Weighted Anderson clusters for the spin-½ Heisenberg J₁–J₂–J₃ chain

Each site n ∈ ℤ has a spin Sₙ of length ½ (ħ = 1), and

H = Σₙ [Sₙ·Sₙ₊₁ + Sₙ·Sₙ₊₂ + Sₙ·Sₙ₊₃].

Bound the ground-state energy per site, e, by sharing each coupling among its copies in a finite cluster, equally and then optimally.

Gaps come from the printed, rounded bounds.

If the translates of K add up to H, then e is at least K's lowest level. All bounds are verified and rounded outwards. On S₁…S₄, equal shares give

K = (1/3) (S₁·S₂ + S₂·S₃ + S₃·S₄) + (1/2) (S₁·S₃ + S₂·S₄) + S₁·S₄.

For total spin 0, with S₁ + S₂ of length 0 or 1, the matrix is [[−1/2, √3/12], [√3/12, −1]]. The sectors of K begin at −(9 + 2√3)/12 ≈ −1.039 for total spin 0 (2 multiplets), −0.677 for 1 (3) and 0.75 for 2 (1). So e ≥ −1.039.

The lowest multiplet has ⟨S₁·S₂⟩ = 0.18, ⟨S₂·S₃⟩ = −0.68 and ⟨S₃·S₄⟩ = 0.18. To first order, moving part of a positive coupling to a copy with a higher mean raises the level. Optimizing and rounding gives

K = 0.5 S₁·S₂ + 0.5 S₃·S₄ + 0.5 S₁·S₃ + 0.5 S₂·S₄ + S₁·S₄.

For total spin 0, with S₁ + S₂ of length 0 or 1, the matrix is [[−3/4, 0], [0, −3/4]]. The sectors of K begin at −0.75 for total spin 0, −0.75 for 1 and 0.75 for 2. So e ≥ −0.75.

Matrix-product states of bond dimension χ give e ≤ −0.393 (χ = 2), −0.500 (χ = 4), −0.512 (χ = 8), −0.528 (χ = 16), −0.530 (χ = 32) and −0.531 (χ = 48). The table has each cluster's lower bound with equal shares, that level's total spin, and the bound with optimized shares. A gap is the distance to −0.531 as a fraction of |e| ≈ 0.531.

cluster | states | equal shares | total spin | gap | optimized | gap | time
S₁…S₄ | 16 | −1.039 | 0 | 96% | −0.75 | 41% | 0.02 s
S₁…S₅ | 32 | −0.775 | ½ | 46% | −0.75 | 41% | 0.02 s
S₁…S₆ | 64 | −0.814 | 0 | 53% | −0.75 | 41% | 0.04 s
S₁…S₇ | 128 | −0.694 | ½ | 31% | −0.588 | 11% | 0.06 s
S₁…S₈ | 256 | −0.680 | 0 | 28% | −0.585 | 10% | 0.3 s
S₁…S₉ | 512 | −0.634 | ½ | 19% | −0.583 | 9.8% | 0.5 s
S₁…S₁₀ | 1024 | −0.638 | 0 | 20% | −0.581 | 9.4% | 1 s
S₁…S₁₁ | 2048 | −0.602 | ½ | 13% | −0.569 | 7.2% | 2 s
S₁…S₁₂ | 4096 | −0.620 | 0 | 17% | −0.558 | 5.1% | 4 s
S₁…S₁₃ | 8192 | −0.597 | ½ | 12% | −0.552 | 4.0% | 6 s
S₁…S₁₄ | 16384 | −0.603 | 0 | 14% | −0.551 | 3.8% | 21 s

So −0.551 ≤ e ≤ −0.531. The lower bound comes from the row S₁…S₁₄, by a separate certificate that is not printed. Optimized, S₁…S₇ already beats the −0.597 of 13 spins with equal shares. On S₁…S₁₁ optimizing gains 0.033. With the rest kept equal, reweighting Sₙ·Sₙ₊₁ alone recovers 33% of the unrounded gain; Sₙ·Sₙ₊₂ alone, 59%; Sₙ·Sₙ₊₃ alone, 21% (separate gains need not add up).

On S₁…S₁₄, the rounded shares below, listed from left to right, prove e ≥ −0.553. This cluster's −0.551 in the table above uses the shares before rounding. At the optimum, some state of the lowest level gives all copies of a term one mean. The means are uncertified.

term | copies' means at equal shares | new shares | common mean at the optimum | trial state
Sₙ·Sₙ₊₁ | −0.21, 0.08, 0.10, 0.08, −0.01, 0.14, −0.13, 0.14, −0.01, 0.08, 0.10, 0.08, −0.21 | 0.02, 0.03, 0.06, 0.1, 0.11, 0.12, 0.12, 0.12, 0.11, 0.1, 0.06, 0.03, 0.02 | 0.054 | 0.048
Sₙ·Sₙ₊₂ | −0.53, −0.21, −0.18, −0.28, −0.21, −0.28, −0.28, −0.21, −0.28, −0.18, −0.21, −0.53 | 0.01, 0.05, 0.07, 0.11, 0.12, 0.14, 0.14, 0.13, 0.1, 0.07, 0.05, 0.01 | −0.298 | −0.299
Sₙ·Sₙ₊₃ | −0.17, −0.55, −0.35, −0.46, −0.15, −0.34, −0.15, −0.46, −0.35, −0.55, −0.17 | 0.05, 0.06, 0.07, 0.13, 0.13, 0.12, 0.14, 0.12, 0.07, 0.06, 0.05 | −0.305 | −0.280

Periodic rings have the uncertified energies per site −0.5443 for 14 sites (inside [−0.551, −0.531]), −0.5322 for 15 (inside) and −0.5420 for 16 (inside).

With coupling J on Sₙ·Sₙ₊₃, the cluster S₁…S₄ has these rounded best shares. The upper bounds use χ ≤ 16.

J | equal-share bound | shares of Sₙ·Sₙ₊₁ | Sₙ·Sₙ₊₂ | e ≥ | e ≤
0.25 | −0.754 | 0.31, 0.38, 0.31 | 0.5, 0.5 | −0.751 | −0.466
0.5 | −0.770 | 0.375, 0.25, 0.375 | 0.5, 0.5 | −0.75 | −0.460
1.5 | −1.396 | 0.5, 0, 0.5 | 0.5, 0.5 | −1.125 | −0.690
2 | −1.764 | 0.5, 0, 0.5 | 0.5, 0.5 | −1.5 | −0.893